Deep tunnelling of SiCl₃ in trichloro(chloromethyl)silane

The SiCl₃ group of trichloro(chloromethyl)silane (SMILES ClC[Si](Cl)(Cl)Cl) turns about its Si–C bond. In cm⁻¹, on 2π-periodic functions,

H = −0.403 d²/dφ² + V, V = 1115(1 − cos 3φ)/2 + 16(1 − cos 6φ)/2.

V was fitted to MP2/def2-TZVP energies along a relaxed scan, and F = 0.403 comes from the reduced moment of inertia; the rounded numbers define H.

The ground state, of energy E₀, has period 2π/3. The lowest level whose state gains a phase exp(2πi/3) over that angle lies higher by δ. Bound δ without subtracting two energies. All claims are about this model, not about experiment.

Bounds on E₀, δ and the integrals M and R are rounded outwards (lower ones down, upper ones up), but the tabulated q± and ψ± to the nearest. Ratios, percentages and bounds on δ come from the printed numbers.

Put θ = 3φ, let ψ be the ground state, and write M = ∫ψ² dθ and R = ∫ψ⁻² dθ over one period. Write the other state as fψ, with f(θ + 2π) = exp(2πi/3)f(θ). Then δ = min 3.627∫ψ²|f′|²/∫ψ²|f|². Over any period f changes by √3|f|, so by Cauchy–Schwarz 3|f|² ≤ R∫ψ²|f′|², and δ ≥ 10.881/(MR). Since 4·16 < 1115, V rises all the way from θ = 0 to π, and ψ falls. Now try f = 1 + (exp(2πi/3) − 1)t, with t(θ) = R⁻¹∫₀^θ ψ⁻². It has |f|² = 1 − 3t(1 − t), and ψ²t ≤ θ/R up to π, so ∫ψ²|f|² ≥ M − 3π²/R and δ ≤ 10.881/(MR − 3π²).

A rough E₀ is enough. With c = cos θ, exp(8.9c) has local energy 286.2053 − 525.2197c + 271.2947c² ≥ 32, which is Barta's lower bound. The state cos^34(θ/2) has ⟨c⟩ = 34/35 and energy 3.627·34²/268 + 1115/70 + 16·69/(35·36) ≈ 15.645 + 15.929 + 0.876. So 32 ≤ E₀ ≤ 32.45.

Start at the barrier top with ψ = 1, ψ′ = 0, and follow ψ″ = qψ, q = (V − E₀)/3.627, into the well. By Sturm's comparison a larger q makes ψ larger. On 8 steps of 22.5°, use q₊ = (max V − 32)/3.627 or q₋ = (min V − 32.45)/3.627, with values of ψ± at each step's end:

θ | V | q₋ | q₊ | ψ₋ | ψ₊
180° to 157.5° | 1115.0 to 1074.9 | 287.4 | 298.6 | 389 | 443
157.5° to 135° | 1074.9 to 959.7 | 255.7 | 287.5 | 214000 | 348000
135° to 112.5° | 959.7 to 784.5 | 207.3 | 255.8 | 6.45×10⁷ | 1.92×10⁸
112.5° to 90° | 784.5 to 573.5 | 149.2 | 207.5 | 8.50×10⁹ | 5.79×10¹⁰
90° to 67.5° | 573.5 to 357.8 | 89.71 | 149.3 | 4.01×10¹¹ | 7.65×10¹²
67.5° to 45° | 357.8 to 171.3 | 38.28 | 89.83 | 5.76×10¹² | 3.62×10¹⁴
45° to 22.5° | 171.3 to 44.8 | 3.400 | 38.40 | 2.26×10¹³ | 5.21×10¹⁵
22.5° to 0° | 44.8 to 0.0 | −8.947 | 3.524 | held | 2.06×10¹⁶

The first entries are cosh(16.95π/8) and cosh(17.28π/8). ψ₋ is held constant from the step on which it would turn down, since the true ψ keeps rising. Integrating exactly, M ≤ 2∫ψ₊² ≤ 1.40×10³² and R ≤ 2∫ψ₋⁻² ≤ 0.1180, which already proves δ ≥ 6.58×10⁻³¹ cm⁻¹. The table refines the steps, and its starred rows use 32.4316 ≤ E₀ ≤ 32.4318, from 23 plane waves and a Schur complement.

steps | M | R | δ | upper/lower | time
8 | [5.71×10²⁶, 1.40×10³²] | [0.1157, 0.1180] | [6.58×10⁻³¹, 1.65×10⁻²⁵] | 250000 | 2 ms
20 | [3.22×10²⁸, 4.55×10³⁰] | [0.11574, 0.11612] | [2.05×10⁻²⁹, 2.92×10⁻²⁷] | 140 | 3 ms
100 | [2.38×10²⁹, 6.61×10²⁹] | [0.115755, 0.115809] | [1.42×10⁻²⁸, 3.95×10⁻²⁸] | 2.8 | 9 ms
500 | [3.53×10²⁹, 4.47×10²⁹] | [0.115762, 0.115792] | [2.10×10⁻²⁸, 2.67×10⁻²⁸] | 1.27 | 40 ms
2500 | [3.81×10²⁹, 4.13×10²⁹] | [0.115764, 0.115790] | [2.27×10⁻²⁸, 2.47×10⁻²⁸] | 1.088 | 200 ms
2500* | [3.82×10²⁹, 3.98×10²⁹] | [0.1157877, 0.1157888] | [2.361×10⁻²⁸, 2.461×10⁻²⁸] | 1.042 | 200 ms
20000* | [3.891×10²⁹, 3.911×10²⁹] | [0.11578819, 0.11578833] | [2.402×10⁻²⁸, 2.416×10⁻²⁸] | 1.0058 | 1.4 s

At 2500 steps the rough E₀ accounts for 51% of ln(upper/lower). In the end E₀ is known to 0.0002 cm⁻¹ and δ to 1.4×10⁻³⁰, or 0.58% of itself; subtraction would need both levels to 32 digits (uncertified, it gives 2.4090×10⁻²⁸). Half a tunnelling period of the SiCl₃ group in trichloro(chloromethyl)silane is about 6.9×10¹⁶ s. Mathieu's deep-well formula 21.762·√(2/π)·s^(3/4)·exp(−4√s), with s = 1115/3.627 ≈ 307.417 and the term 16(1 − cos 6φ)/2 ignored, gives 4.44×10⁻²⁸, or 1.85 times the lower bound.

Gaps and ratios use the printed bounds unless stated. Intermediate decimals and uncertified values are each rounded from full precision. The final bounds are the row with 20000 steps, and the worked staircase is the first row.